Ising model on the fcc lattice, with J₁, J₂, J₃, J₆ and h

The infinite fcc lattice consists of the integer points (x, y, z) with x + y + z even, with metric R² = x² + y² + z². Each site has a spin σ = ±1, and H = Σ J σᵢσⱼ − Σ h σᵢ, counting each pair once, with couplings labelled by symmetry class.

class | R² | example | pairs per site
1 | 2 | (0,0,0) to (1,1,0) | 6
2 | 4 | (0,0,0) to (2,0,0) | 3
3 | 6 | (0,0,0) to (2,1,1) | 12
6 | 12 | (0,0,0) to (2,2,2) | 4

Bound the ground-state energy per site, E₀, for (J₁, J₂, J₃, J₆, h) = (5, 3, 1, 1, 42), (6, −3, −2, −1, 15), (20, 6, 3, 2, 106) and (5, −1, 1, 1, 88).

With spatial averages M = ⟨σ⟩ and C = ⟨σᵢσⱼ⟩, the energy per site is E = 6J₁C₁ + 3J₂C₂ + 12J₃C₃ + 4J₆C₆ − hM. An inequality that holds in every state of a small cluster can be averaged over all the cluster's symmetry images. That makes it a linear constraint on these moments in any configuration, periodic or not. Below, a, b, c, … are the values on a cluster's sites, in order, and brackets give the classes of their pairs. Each step adds a constraint that the last optimum violates, and minimizes E again. The steps were picked from a wider search, with the final certificate known.

For (5, 3, 1, 1, 42), E = −42M + 30C₁ + 9C₂ + 12C₃ + 4C₆. Term by term, E ≥ −97 at the moments (M, C₁, C₂, C₃, C₆) = (1, −1, −1, −1, −1).
On the pair a (0,0,0), b (2,1,1) [in class 3], L₁ = ⟨(1−a)(1−b)⟩ = 1 − 2M + C₃ ≥ 0. It was −2 at the last optimum; now linear programming gives E ≥ −73 at (1, −1, −1, 1, −1).
On (0,0,0), (2,0,0) [in class 2], L₂ = ⟨(1−a)(1−b)⟩ = 1 − 2M + C₂ ≥ 0. It was −2; now E ≥ −55 at (1, −1, 1, 1, −1).
On (0,0,0), (2,2,2) [in class 6], L₃ = ⟨(1−a)(1−b)⟩ = 1 − 2M + C₆ ≥ 0. It was −2, but (0, −1, −1, −1, −1) still reaches −55.
On the equilateral triangle a (0,0,0), b (1,1,0), c (1,0,1) [all pairs in class 1], ⟨(a+b+c)²⟩ = 3 + 6C₁ ≥ 1, as the sum is odd, so L₄ = 1 + 3C₁ ≥ 0. It was −2; now E ≥ −35 at (0, −1/3, −1, −1, −1).
On (0,0,0), (2,0,0), (1,2,1) [ab in class 2; ac, bc in 3], (a+b+c)² ≥ 1 gives L₅ = 1 + C₂ + 2C₃ ≥ 0. It was −2; now E ≥ −97/3 at (1/3, −1/3, −1/3, −1/3, −1/3).
On the square a (1,−1,0), b (0,0,0), c (2,0,0), d (1,1,0) [ab, ac, bd, cd in 1; ad, bc in 2], ⟨(a+b+c+d−1)²⟩ = 5 − 8M + 8C₁ + 4C₂ ≥ 1, so L₆ = 1 − 2M + 2C₁ + C₂ ≥ 0. It was −2/3; now E ≥ −245/9 at (2/9, −1/3, 1/9, −5/9, −5/9).
On the tetrahedron a (2,1,−1), b (0,0,0), c (0,2,0), d (2,1,1) [ad, bc in 2; ab, ac, bd, cd in 3], ⟨(a+b+c+d−1)²⟩ = 5 − 8M + 4C₂ + 8C₃ ≥ 1, so L₇ = 1 − 2M + C₂ + 2C₃ ≥ 0. It was −4/9; now E ≥ −79/3 at (1/3, −1/3, 1/3, −1/3, −1/3).
On a (0,−1,−1), b (1,−1,0), c (0,0,0), d (2,0,0), e (1,1,0), f (1,0,1), g (2,1,1) [ab, ac, bc, bd, bf, ce, cf, de, df, dg, ef, eg, fg in 1; be, cd in 2; ad, ae, af, bg, cg in 3; ag in 6], ⟨(a+b+c+d+e+f+g−2)²⟩ = 11 − 28M + 26C₁ + 4C₂ + 10C₃ + 2C₆ ≥ 1, so L₈ = 5 − 14M + 13C₁ + 2C₂ + 5C₃ + C₆ ≥ 0. It was −16/3; now E ≥ −17 at (1/4, 0, −1/2, 0, −1/2).
The certificate is E + 17 = 2L₂ + 2L₃ + 2L₆ + L₇ + 2L₈, in which no term is negative. From above, a search of periodic cells suggests σ = −1 only at (0,0,0), (1,1,0), (1,0,3), with periods (2,2,0), (2,0,2), (0,2,2) (8-site cell). Per cell 24 of 48, 18 of 24, 48 of 96 and 24 of 32 pairs are antiparallel, which matches the optimum, so E₀ = −17.
Relative to the ordering energy (a uniformly random configuration’s energy minus this one’s), 17, the gap went 471%, 329%, 224%, 224%, 106%, 90%, 60%, 55%, 0, and dropping one constraint reopens it to 4.7% (L₂), 6.3% (L₃), 3.6% (L₆), 1.8% (L₇) or 55% (L₈). The simpler choice of σ = −1 only where 3x + 5y − z ≡ 0, 4 mod 12 (6-site cell) has moments (1/3, 0, −1/3, 2/9, −1/3), so the certificate's nonzero terms are L₇ = 4/9 and L₈ = 4/9, and it lies 4/9 + 2·(4/9) = 4/3 above the lower bound.

For (6, −3, −2, −1, 15), E = −15M + 36C₁ − 9C₂ − 24C₃ − 4C₆. With L₁ to L₈, E ≥ −408/7 at (13/21, −1/3, 1, 1, 1).
On (0,0,0), (1,1,0) [in class 1], L₉ = ⟨(1−a)(1−b)⟩ = 1 − 2M + C₁ ≥ 0. It was −4/7; now E ≥ −54 at (1/3, −1/3, 1, 1, 1).
On (2,0,0), (1,1,0), (0,−1,1) [ab in 1; ac, bc in 3], (a+b−c)² ≥ 1 gives L₁₀ = 1 + C₁ − 2C₃ ≥ 0. It was −4/3; now E ≥ −38 at (1/3, −1/3, 1, 1/3, 1).
On (0,0,0), (2,0,0), (0,1,1) [ac in 1; ab in 2; bc in 3], (a−b+c)² ≥ 1 gives L₁₁ = 1 + C₁ − C₂ − C₃ ≥ 0. It was −2/3; now E ≥ −219/7 at (2/7, −1/3, 1/3, 1/3, 1).
On (0,0,0), (1,1,0), (2,2,2) [ab in 1; bc in 3; ac in 6], (a+b−c)² ≥ 1 gives L₁₂ = 1 + C₁ − C₃ − C₆ ≥ 0. It was −2/3; now E ≥ −28 at (2/5, −1/5, 2/5, 2/5, 2/5).
On the regular tetrahedron a (0,0,0), b (1,1,0), c (1,0,1), d (0,1,1) [all pairs in class 1], ⟨(a+b+c+d−1)²⟩ = 5 − 8M + 12C₁ ≥ 1, so L₁₃ = 1 − 2M + 3C₁ ≥ 0. It was −2/5; now E ≥ −26 at (1/2, 0, 1/2, 1/2, 1/2).
On the tetrahedron a (0,−1,−1), b (2,0,0), c (1,1,0), d (1,0,1) [bc, bd, cd in 1; ab, ac, ad in 3], ⟨(b+c+d−a−1)²⟩ = 5 − 4M + 6C₁ − 6C₃ ≥ 1, so L₁₄ = 2 − 2M + 3C₁ − 3C₃ ≥ 0. It was −1/2; now E ≥ −73/3 at (0, −1/3, 1/3, 1/3, 1/3).
On the sites of L₈, ⟨(d+e+f+g−a−b−c)²⟩ = 7 + 10C₁ − 4C₂ − 10C₃ − 2C₆ ≥ 1, so L₁₅ = 3 + 5C₁ − 2C₂ − 5C₃ − C₆ ≥ 0. It was −4/3; now E ≥ −43/2 at (1/2, 0, 2/3, 1/3, 0).
The certificate is E + 43/2 = (1/2)L₃ + (15/4)L₉ + (11/4)L₁₃ + (1/2)L₁₄ + (9/2)L₁₅. Take σ = −1 only where 2x + z ≡ 0 mod 4 (4-site cell, D0₂₂ order). Per cell 12 of 24, 2 of 12, 16 of 48 and 8 of 16 pairs are antiparallel, which matches the optimum, so E₀ = −43/2.
Relative to the ordering energy, 43/2, the gap went 171%, 151%, 77%, 46%, 30%, 21%, 13%, 0, and dropping one constraint reopens it to 3.9% (L₉), 2.3% (L₁₃), 1.2% (L₁₄) or 13% (L₁₅). Dropping just L₃ costs nothing. For general couplings the multipliers are (8J₆ − 3J₂)/2 on L₃, (3h − 12J₁ − 6J₂ − 24J₆)/4 on L₉, (12J₁ + 2J₂ + 16J₃ + 8J₆ − h)/4 on L₁₃, (5J₂ − 8J₃)/2 on L₁₄ and −3J₂/2 on L₁₅. Varying h alone, the proof holds for 10 ≤ h ≤ 26. Below 10 the structure is beaten by σ = −1 only where 2x + z ≡ 0, 1 mod 4 (4-site cell, chalcopyrite-like order), with moments (0, −1/3, 1/3, 1/3, −1). Above 26 it is beaten by σ = +1 everywhere, with moments (1, 1, 1, 1, 1).

For (20, 6, 3, 2, 106), E = −106M + 120C₁ + 18C₂ + 36C₃ + 8C₆. With L₁ to L₁₅, E ≥ −2122/45 at (−8/45, −1/3, −31/45, −7/45, −1).
On the regular octahedron a (1,0,−1), b (1,−1,0), c (0,0,0), d (2,0,0), e (1,1,0), f (1,0,1) [ab, ac, ad, ae, bc, bd, bf, ce, cf, de, df, ef in 1; af, be, cd in 2], ⟨(a+b+c+d+e+f−1)²⟩ = 7 − 12M + 24C₁ + 6C₂ ≥ 1, so L₁₆ = 1 − 2M + 4C₁ + C₂ ≥ 0. It was −2/3; now E ≥ −224/5 at (−1/5, −1/3, −1/15, −7/15, −1).
On a (0,−1,−1), b (1,0,−1), c (1,−1,0), d (0,0,0), e (2,0,0), f (1,1,0), g (1,0,1), k (2,1,1) [ab, ac, ad, bc, bd, be, bf, cd, ce, cg, df, dg, ef, eg, ek, fg, fk, gk in 1; bg, cf, de in 2; ae, af, ag, bk, ck, dk in 3; ak in 6], ⟨(a+b+c+d+e+f+g+k−1)²⟩ = 9 − 16M + 36C₁ + 6C₂ + 12C₃ + 2C₆ ≥ 1, so L₁₇ = 4 − 8M + 18C₁ + 3C₂ + 6C₃ + C₆ ≥ 0. It was −22/5; now E ≥ −83/2 at (1/4, −1/6, 1/6, 1/6, −1/2).
The certificate is E + 83/2 = (25/24)L₃ + (23/4)L₈ + 4L₁₃ + (23/8)L₁₆ + (29/24)L₁₇. Take σ = −1 only at (0,0,0), (1,3,0), (0,1,1), (0,2,2), (1,3,2), (0,1,3), with periods (2,0,2), (2,0,−2), (0,4,0) (16-site cell). Per cell 56 of 96, 20 of 48, 80 of 192 and 48 of 64 pairs are antiparallel, which matches the optimum, so E₀ = −83/2.
Relative to the ordering energy, 83/2, the gap went 14%, 8.0%, 0, and dropping one constraint reopens it to 1.2% (L₃), 28% (L₈), 2.4% (L₁₃), 2.1% (L₁₆) or 8.0% (L₁₇). As C₃ = 1/6 − (13/72)L₃ + (1/12)L₈ − (1/3)L₁₃ − (11/24)L₁₆ + (7/72)L₁₇, any configuration within ε of E₀ has 1/6 − (13/75)ε ≤ C₃ ≤ 1/6 + (7/87)ε.

For (5, −1, 1, 1, 88), E = −88M + 30C₁ − 3C₂ + 12C₃ + 4C₆. With L₁ to L₁₇, E ≥ −47 at (1/2, 0, 1, 0, 0).
On the tetrahedron a (2,2,0), b (0,0,2), c (0,0,0), d (2,0,0) [bc, cd, da in 2; ab in 6], one of a ≠ b, b = c, c = d, d = a must fail. Their failure rates obey (1 + C₆)/2 + 3(1 − C₂)/2 ≥ 1, or L₁₈ = 2 − 3C₂ + C₆ ≥ 0. It was −1; now E ≥ −873/19 at (10/19, 1/19, 13/19, 1/19, 1/19).
On a (0,0,0), b (1,1,0), c (1,0,1), d (0,1,1), e (2,2,2) [ab, ac, ad, bc, bd, cd in 1; be, ce, de in 3; ae in 6], ⟨(a+b+c+d+e−2)²⟩ = 9 − 20M + 12C₁ + 6C₃ + 2C₆ ≥ 1, so L₁₉ = 4 − 10M + 6C₁ + 3C₃ + C₆ ≥ 0. It was −14/19; now E ≥ −229/5 at (3/5, 1/5, 11/15, 1/5, 1/5).
On the sites of L₁₇, ⟨(a+b+c+d+e+f+g+k−5)²⟩ = 33 − 80M + 36C₁ + 6C₂ + 12C₃ + 2C₆ ≥ 1, so L₂₀ = 16 − 40M + 18C₁ + 3C₂ + 6C₃ + C₆ ≥ 0. It was −4/5; now E ≥ −137/3 at (2/3, 1/3, 7/9, 1/3, 1/3).
The certificate is E + 137/3 = 11L₁ + (8/3)L₃ + 27L₉ + (7/6)L₁₈ + (1/6)L₂₀. Take σ = −1 only where 3x + z ≡ 0 mod 6 (6-site cell). Per cell 12 of 36, 2 of 18, 24 of 72 and 8 of 24 pairs are antiparallel, which matches the optimum, so E₀ = −137/3.
Relative to the ordering energy, 137/3, the gap went 2.9%, 0.61%, 0.29%, 0, and dropping one constraint reopens it to 16% (L₁), 4.7% (L₃), 6.6% (L₉), 2.0% (L₁₈) or 0.29% (L₂₀). As M = 2/3 − (1/2)L₁ − (1/6)L₃ − (3/2)L₉ + (1/12)L₁₈ + (1/12)L₂₀, any configuration within ε of E₀ has 2/3 − (1/16)ε ≤ M ≤ 2/3 + (1/2)ε.

The searches whose results were kept took 2 s.